CO₂²¹⁺ as a scalene triangle: a lower bound from the local energy, built term by term

An electron moves around these fixed nuclei, with positions (x, y, z) in bohr:
  1: charge 6 at (−0.03, −0.15, 0)
  2: charge 8 at (0.24, 0.02, 0)
  3: charge 8 at (−0.23, 0.04, 0)
E is the ground-state energy. In atomic units, without the constant repulsion between the nuclei, H = −∇²/2 + V, where V is the sum over the nuclei of −(charge)/(distance from the nucleus). Write Δ for ∇².
A variational calculation with many Gaussians gives E ≈ −78.651 (computed). The task is to prove a lower bound without a basis set.

Terms that are alike share a coefficient, and are written as sums:
  Σ is over all the nuclei
  Σ_A is over nucleus 1
  Σ_B is over nucleus 2
  Σ_C is over nucleus 3
  Σ_K is over the pair (1, 2), 0.32 apart
  Σ_L is over the pair (1, 3), 0.28 apart
  Σ_M is over the pair (2, 3), 0.47 apart
Inside a sum, a is the electron's distance from the first nucleus and b from the second. So |∇a| = 1 and Δa = 2/a, and c = ∇a·∇b is the cosine of the angle between the directions to the two nuclei. Also r² = x² + y² + z².

The local energy of φ = exp(−S) is
  W = Hφ/φ = V + ΔS/2 − |∇S|²/2.
For any state ψ, integration by parts gives ⟨ψ|H − W|ψ⟩ = ∫|∇ψ − ψ∇φ/φ|²/2 ≥ 0, so E ≥ inf W (Barta's inequality). Here S must be finite inside the region. It may have cusps, but no kink across a surface, which would add a delta function to W. W is concave in the coefficients of S, so optimizing them is a convex problem with one constraint for each configuration, and only a few constraints are active. Adding a multiple of f to S changes W at the rate Δf/2 − ∇S·∇f. It can raise the best bound by at most its coefficient times the sum of these rates, weighted by the active constraints' Lagrange multipliers. Limits are for ε → 0⁺. Where W diverges, the constraint is that its leading coefficient is not negative, and the rates are those of that coefficient. The rates use the printed coefficients. Multipliers and optimized values are only computed. The multipliers add up to 1, apart from those where W diverges, and negligible ones are left out. “Proved” means that W ≥ the bound was verified for all configurations by interval arithmetic on boxes, with 1/r as a coordinate far away, and with each pole bounded through its coefficient. Proved bounds are rounded down, and the gaps and their percentages come from the bounds and E as printed.

Start with S = α Σ_A(a) + β Σ_B(a) + γ Σ_C(a), a product of orbitals on all the nuclei. W's poles at the nuclei must not be negative, so α ≥ 6, β ≥ 8 and γ ≥ 8. But far away all the ∇a are parallel, so |∇S|² tends to at least 484, and the best bound is only −242. S needs each cusp only near its own nucleus.

Each new term comes from a scan of simple ones, with additive constants sized from the variational calculation. Every candidate in turn is added, with all the coefficients roughly optimized, and one is picked by how close its bound comes to the computed E, with a penalty for a long formula. The other candidates shown are sampled afterwards, favouring those that gain, but leaving out any that beat it or nearly tie. Pairs of the candidates shown are tried too, though some may be skipped. A pair is kept only if it looks clearly better than those tried that include the term picked and have no tiny coefficient. The search also tries dropping a term that it added earlier. These tries are reported only when they are adopted.

Round 1. About 310 candidates are tried for a term δf, including these:
  f = Σ_C(1/(0.01 + a²)), Δf = Σ_C(8a²/(0.01 + a²)³ − 6/(0.01 + a²)²).
  f = x²/(0.01 + r²)², Δf = 2/(0.01 + r²)² − 28x²/(0.01 + r²)³ + 24r²x²/(0.01 + r²)⁴.
  f = ln(Σ(1/(1 + a)⁴)), for which, with m for the sum, ∇m = Σ((−4/(1 + a)⁵)∇a), Δm = Σ(20/(1 + a)⁶ − 8/(a(1 + a)⁵)) and Δf = Δm/m − |∇m|²/m².
  f = Σ_L(a/(0.2 + b)), Δf = Σ_L(2/(a(0.2 + b)) − 2a/(b(0.2 + b)²) − 2c/(0.2 + b)² + 2a/(0.2 + b)³).
  f = ln(Σ(exp(−4a))), for which, with m for the sum, ∇m = Σ((−4 exp(−4a))∇a), Δm = Σ((16 − 8/a) exp(−4a)) and Δf = Δm/m − |∇m|²/m².
  f = x²/√(0.01 + r²), Δf = −7x²/((0.01 + r²)√(0.01 + r²)) + 3r²x²/((0.01 + r²)²√(0.01 + r²)) + 2/√(0.01 + r²).
With all the coefficients optimized again:
  f | best δ | bound
  Σ_C(1/(0.01 + a²)) | no gain (meaning under about 1% of what is left to gain)
  x²/(0.01 + r²)² | no gain
  ln(Σ(1/(1 + a)⁴)) | −3.9 | −85.3
  Σ_L(a/(0.2 + b)) | −2.5 | −180.6
  ln(Σ(exp(−4a))) | −3.1 | −81.7
  x²/√(0.01 + r²) | no gain
Keep ln(Σ(exp(−4a))), so that S = α Σ_A(a) + β Σ_B(a) + γ Σ_C(a) + δ ln(Σ(exp(−4a))).
With δ = −3.15, γ = 0, β = −0.5 and α = −1.3, E ≥ −81.8 is proved, which leaves a gap of 3.1 to the computed E.
At the optimum, the active constraints are:
  (1) (−0.205, 0.039, 0.098), 0.10 from nucleus 3: multiplier 0.58
  (2) (−0.006, −0.169, 0.104), 0.11 from nucleus 1: multiplier 0.34
  (3) (0.268, −0.046, 0), 0.072 from nucleus 2: multiplier 0.08

Round 2. About 280 candidates are tried for a term ηf, including these:
  f = ln(Σ(1/(1 + a))), for which, with m for the sum, ∇m = Σ((−1/(1 + a)²)∇a), Δm = Σ(2/(1 + a)³ − 2/(a(1 + a)²)) and Δf = Δm/m − |∇m|²/m².
  f = ln(Σ(1/(1 + a)⁴)).
  f = ln(Σ(1/(0.3 + a)²)), for which, with m for the sum, ∇m = Σ((−2/(0.3 + a)³)∇a), Δm = Σ(6/(0.3 + a)⁴ − 4/(a(0.3 + a)³)) and Δf = Δm/m − |∇m|²/m².
  f = Σ_M(ln(0.01 + (a − b)²)), Δf = Σ_M(4(a − b)/(a(0.01 + (a − b)²)) − 4(a − b)/(b(0.01 + (a − b)²)) + 4(1 − c)/(0.01 + (a − b)²) + 8(a − b)²(c − 1)/(0.01 + (a − b)²)²).
  f = ln(Σ(1/(0.3 + a)⁴)), for which, with m for the sum, ∇m = Σ((−4/(0.3 + a)⁵)∇a), Δm = Σ(20/(0.3 + a)⁶ − 8/(a(0.3 + a)⁵)) and Δf = Δm/m − |∇m|²/m².
  f = ln(Σ(1/(0.3 + a))), for which, with m for the sum, ∇m = Σ((−1/(0.3 + a)²)∇a), Δm = Σ(2/(0.3 + a)³ − 2/(a(0.3 + a)²)) and Δf = Δm/m − |∇m|²/m².
With all the coefficients optimized again:
  f | rates at (1), (2), (3) | weighted sum | best η | bound
  ln(Σ(1/(1 + a))) | 0.030, 0.80, −0.52 | 0.25 | 2.4 | −81.2
  ln(Σ(1/(1 + a)⁴)) | 0.68, 3.5, −6.0 | 1.1 | 0.59 | −81.2
  ln(Σ(1/(0.3 + a)²)) | 3.3, 6.3, −7.6 | 3.4 | 0.29 | −81.0
  Σ_M(ln(0.01 + (a − b)²)) | −27, 210, −50 | 52 | 0.0020 | −81.6
  ln(Σ(1/(0.3 + a)⁴)) | 6.3, 12, −27 | 5.6 | 0.11 | −81.3
  ln(Σ(1/(0.3 + a))) | 1.2, 2.9, −2.2 | 1.5 | 0.86 | −80.7
Keep ln(Σ(1/(0.3 + a))), so that S = α Σ_A(a) + β Σ_B(a) + γ Σ_C(a) + δ ln(Σ(exp(−4a))) + η ln(Σ(1/(0.3 + a))).
With η = 0.9, δ = −3.6, γ = −0.07, β = −0.4 and α = −1.3, E ≥ −80.8 is proved, which leaves a gap of 2.1.
At the optimum, the active constraints are:
  (1) (−0.022, −0.14, 0.148), 0.15 from nucleus 1: multiplier 0.91
  (2) (−0.21, 0.02, 0), 0.028 from nucleus 3: multiplier 0.08
  (3) (−0.21, 0.02, 0.09), 0.094 from nucleus 3: multiplier 0.01
  (4) (0.24 + ε, 0.02, 0), on nucleus 2: εW → β − 2.79δ − 1.78η − 8 (to three digits), multiplier 0.79

Round 3. About 280 candidates are tried for a term ζf, including these:
  f = x²y²/(0.03 + r²)², Δf = 2x²/(0.03 + r²)² + 2y²/(0.03 + r²)² − 44x²y²/(0.03 + r²)³ + 24r²x²y²/(0.03 + r²)⁴.
  f = Σ_K((a − b)²/(a + b)²), Δf = Σ_K(4(a − b)/(a(a + b)²) − 4(a − b)/(b(a + b)²) + 4(1 − c)/(a + b)² − 4(a − b)²/(a(a + b)³) − 4(a − b)²/(b(a + b)³) + 12(1 + c)(a − b)²/(a + b)⁴).
  f = Σ_M((a − b)²/(a + b)²), Δf = Σ_M(4(a − b)/(a(a + b)²) − 4(a − b)/(b(a + b)²) + 4(1 − c)/(a + b)² − 4(a − b)²/(a(a + b)³) − 4(a − b)²/(b(a + b)³) + 12(1 + c)(a − b)²/(a + b)⁴).
  f = Σ_K(ab/(0.5 + a + b)), Δf = Σ_K(2a/(b(0.5 + a + b)) + 2b/(a(0.5 + a + b)) + 2c/(0.5 + a + b) − 2a(2 + c)/(0.5 + a + b)² − 2b(2 + c)/(0.5 + a + b)² + 4ab(1 + c)/(0.5 + a + b)³).
  f = Σ_K((a − b)³), Δf = Σ_K(−6a²/b + 30a + 6b²/a − 30b − 12ac + 12bc).
With all the coefficients optimized again:
  f | rates at (1), (2), (3), (4) | weighted sum | best ζ | bound
  x²y²/(0.03 + r²)² | 3.7, 8.6, 6.2, 0 | 4.1 | 0.10 | −80.33
  Σ_K((a − b)²/(a + b)²) | 11.2, −3.62, 1.94, −12.5 | 0.047 | no gain
  Σ_M((a − b)²/(a + b)²) | 5.0, −190, 1.2, −8.5 | −17 | −0.018 | −80.54
  Σ_K(ab/(0.5 + a + b)) | −0.56, 3.3, −0.053, 0.39 | 0.062 | no gain
  Σ_K((a − b)³) | −0.68, 0.13, −0.21, −0.31 | −0.86 | −0.38 | −80.42
Keep x²y²/(0.03 + r²)², so that S = α Σ_A(a) + β Σ_B(a) + γ Σ_C(a) + δ ln(Σ(exp(−4a))) + η ln(Σ(1/(0.3 + a))) + ζx²y²/(0.03 + r²)².
With ζ = 0.1, η = 0.9, δ = −3.56, γ = 0.01, β = −0.34 and α = −1.34, E ≥ −80.35 is proved, which leaves a gap of 1.7.

So far, S = −1.34 Σ_A(a) − 0.34 Σ_B(a) + 0.01 Σ_C(a) − 3.56 ln(Σ(exp(−4a))) + 0.9 ln(Σ(1/(0.3 + a))) + 0.1x²y²/(0.03 + r²)²
gives E ≥ −80.35. The gap is 2.2% of the binding energy, −E.

The search went further. Those steps are left out, as each gained little or was not proved, but they did lead to a better bound. The best one proved is E ≥ −79.98, which leaves a gap of 1.3, and comes from
  S = −1.15 Σ_A(a) − 0.22 Σ_B(a) + 0.15 Σ_C(a) − 3.35 ln(Σ(exp(−4a))) + 0.7 ln(Σ(1/(0.3 + a))) + 0.08x²y²/(0.03 + r²)² + 0.04/Σ(a) − 0.012 ln(1.5 Σ_A(exp(−15a)) + Σ_B(exp(−15a)) + Σ_C(exp(−15a))).